A two-dimensional exciton moving across a magnetic field

An electron and a hole with mass ratio m_h/m_e = 7 have pseudomomentum K = 0.25 across a field B = 1, which puts their guiding centres K/B = 0.25 apart. In units with reduced mass and Coulomb coupling 1, their relative motion has H = ½(p + A)² + (7/128)(x − 0.25)² + (7/128)y² − 1/r, with A = (−0.375y, 0.375x). Enclose E, the lowest level, in the 2D continuum.

Bounds, including intermediate ones, are rounded outwards (lower ones down, upper ones up). Gaps and percentages come from the printed numbers.

Expanded, H = H₀ − 1/r with H₀ = ½p² + 0.125r² − (7/256)x + 0.375L_z + 7/2048. Its normal modes have Ω⁴ − 0.78125Ω² + 0.01196 = 0, or Ω = 0.125 and 0.875. So its spectrum starts at E₀ = 0.5.

By the diamagnetic inequality, 0.4965(p + A)² − 1/r ≥ −2/0.993. The rest of H is at least 0.027, so E ≥ −1.988. Giving 0.21p² to the attraction puts its level n = 1/2 at −2/0.42. Then H₀ − 0.21p² has Ω⁴ − 0.57125Ω² + 1.914e-5 = 0, or Ω = 0.005789 and 0.7558; and a classical minimum of −0.04614, so it's at least 0.334. Together, E ≥ −4.428. From above, the trial function e^(−λr) with n, m = 1/2, 0 has ⟨H⟩ ≈ 0.5λ² − 2λ + 0.003418 + 0.1875/λ², and λ = 2 gives E ≤ −1.949.

To prove E ≥ ε, show that H − ε has no negative eigenvalue. For a share t of the kinetic energy, write H − ε = [t(p² + λ²)/2 − 1/r] + W. The bracket is diagonal in the Sturmians, which are Coulomb functions with the common exponent λ and ⟨1/r⟩ = 1. Its entries are tλn − 1, with n = radial nodes + |m| + ½, so only the first few are negative. If W ≥ 0, then W ≥ WP(PWP)⁻¹PW for any projector P (Aronszajn), and with P on a few Sturmians that leaves a finite matrix. For one function φ, with w = ⟨s, Wφ⟩ on each Sturmian s, the determinant changes sign, so that one negative eigenvalue is lifted, if ⟨φ, Wφ⟩ + Σw²/(tλn − 1) < 0. Sturmians left out of a table have w = 0.

Take t = 0.43, λ = 2.2 and ε = −1.994. Then H₀ − 0.215p² has Ω⁴ − 0.56625Ω² + 3.5156e-6 = 0, or Ω = 0.0024917 and 0.75249; and a classical minimum of −0.11023, so it's at least 0.26726. That is at least ε + tλ²/2 = −0.9534, so W ≥ 0. For the single Sturmian φ with n, m = 1/2, 0, which L_z annihilates,
  Wφ = [0.627/r − 0.42258203125 + 0.125r² − (7/256)x]φ.
The table has each operator's element between s and φ at λ = 1. By scaling, w is their sum with the weights −0.42258203125/2.2 ≈ −0.19208, 0.125/2.2³ ≈ 0.011739 and −0.02734375/2.2² ≈ −0.0056495, plus 0.627 for s = φ.
s (n, m) | overlap | r² | x | w | tλn − 1 | w²/(tλn − 1)
1/2, 0 | 1/2 | 3/4 | 0 | 0.5398 | −0.527 | −0.5529
3/2, 0 | −1/2 | −9/4 | 0 | 0.06963 | 0.419 | 0.01157
3/2, 1 | 0 | 0 | 3√2/8 | −0.002996 | 0.419 | 2.1e-5
3/2, −1 | 0 | 0 | 3√2/8 | −0.002996 | 0.419 | 2.1e-5
5/2, 0 | 0 | 9/4 | 0 | 0.02641 | 1.365 | 5.1e-4
5/2, 1 | 0 | 0 | −√6/8 | 0.001730 | 1.365 | 2.2e-6
5/2, −1 | 0 | 0 | −√6/8 | 0.001730 | 1.365 | 2.2e-6
7/2, 0 | 0 | −3/4 | 0 | −0.008804 | 2.311 | 3.4e-5
The last column and ⟨φ, Wφ⟩ = 0.5398 add up to −9.4e-4 < 0. That lifts the bracket's only negative entry, so E ≥ −1.994.

A mixture φ = Σ c·s does better, at t = 0.43, λ = 2.5 and ε = −1.96. Then H₀ − 0.215p² has Ω⁴ − 0.56625Ω² + 3.5156e-6 = 0, or Ω = 0.0024917 and 0.75249; and a classical minimum of −0.11023, so it's at least 0.26726. That covers ε + tλ²/2 = −0.61625. With ⟨X⟩ for ⟨s, Xφ⟩ at λ = 2.5,
  w = ⟨s, Wφ⟩ = 1.425·n·c − 1.16158203125⟨1⟩ + 0.125⟨r²⟩ − 0.02734375⟨x⟩, as L_z annihilates φ.
s (n, m) | c | ⟨1⟩ | ⟨r²⟩ | ⟨x⟩ | w | tλn − 1 | w²/(tλn − 1)
1/2, 0 | 10 | 2.200 | 0.6240 | 0 | 4.648 | −0.4625 | −46.71
3/2, 0 | −1 | −2.600 | −2.064 | 0 | 0.6246 | 0.6125 | 0.6369
3/2, 1 | 0 | 0 | 0 | 1.103 | −0.03016 | 0.6125 | 0.0015
3/2, −1 | 0 | 0 | 0 | 1.103 | −0.03016 | 0.6125 | 0.0015
5/2, 0 | 0 | 0.4000 | 2.448 | 0 | −0.1586 | 1.6875 | 0.015
5/2, 1 | 0 | 0 | 0 | −0.8328 | 0.02277 | 1.6875 | 3.1e-4
5/2, −1 | 0 | 0 | 0 | −0.8328 | 0.02277 | 1.6875 | 3.1e-4
7/2, 0 | 0 | 0 | −1.200 | 0 | −0.1500 | 2.7625 | 0.0081
7/2, 1 | 0 | 0 | 0 | 0.13856 | −0.003789 | 2.7625 | 5.2e-6
7/2, −1 | 0 | 0 | 0 | 0.13856 | −0.003789 | 2.7625 | 5.2e-6
9/2, 0 | 0 | 0 | 0.1920 | 0 | 0.02400 | 3.8375 | 1.5e-4
Here Σ cw = 45.86 and the last column sums to −46.05. Their total is negative, so E ≥ −1.96.

Now P takes all Sturmians with n ≤ N. The upper bound is Rayleigh–Ritz's in the same shells, with its own λ, and both are checked in interval arithmetic.
N | functions | λ | t | lower | upper | gap/binding | seconds, given λ
1/2 | 1 | 2.1 | 0.43 | −1.9612 | −1.9497 | 0.0047 | 0.02
3/2 | 4 | 1.7 | 0.43 | −1.95223 | −1.951727 | 2.1e-4 | 0.02
5/2 | 9 | 2 | 0.43 | −1.951837 | −1.951773 | 2.6e-5 | 0.03
9/2 | 25 | 2 | 0.43 | −1.95179375 | −1.95179323 | 2.1e-7 | 0.03
The binding energy obeys 2.45179323 ≤ E₀ − E ≤ 2.45179375, and relative gaps use its lower end. The earlier lower bounds fall short of the best upper one by 1.5% (diamagnetic inequality), 101% (shared kinetic energy), 1.7% (one-function projection) and 0.33% (mixture).

Perturbation theory from −2 adds 0.050293 at first order, and −0.0024261 (|m| = 0) and −6.1333e-5 (|m| = 1) at second order. Its total, −1.952194, is below the best lower bound by 0.016% of the binding energy.

The best Ritz function's moments (uncertified), with the first trial's in brackets, are ⟨1/r⟩ ≈ 4.08 (4.00), ⟨x²⟩ ≈ 0.172 (0.188), ⟨y²⟩ ≈ 0.172 (0.188), ⟨x⟩ ≈ 0.00378 (0) and ⟨L_z⟩ ≈ −7.01e-6 (0). The weights of abs(m) = 0, 1 and 2 are 0.999977, 2.2e-5 and 9.7e-10.

Varying K/B, which leaves E₀ the same:
K/B | binding at least | at most
0.025 | 2.4551 | 2.4552
0.15 | 2.4539 | 2.4540
0.25 | 2.4517 | 2.4518
0.325 | 2.4494 | 2.4495

The lowest level of H + gx is concave in g, and its slope is the mean ⟨x⟩. So the chords between lower bounds at ±g and E ≤ −1.95179323 enclose that mean.
g | lower at g | lower at −g | mean ≥ | ≤
0.008 | −1.95176795 | −1.95182841 | 0.0031 | 0.0044
0.0008 | −1.95179077 | −1.95179682 | 0.0030 | 0.0045
0.00008 | −1.95179345 | −1.95179406 | −0.003 | 0.011
The exciton's velocity is dE/dK = 7/64·(0.25 − ⟨x⟩), so 0.02686 ≤ dE/dK ≤ 0.02701, against 7/256 without the field.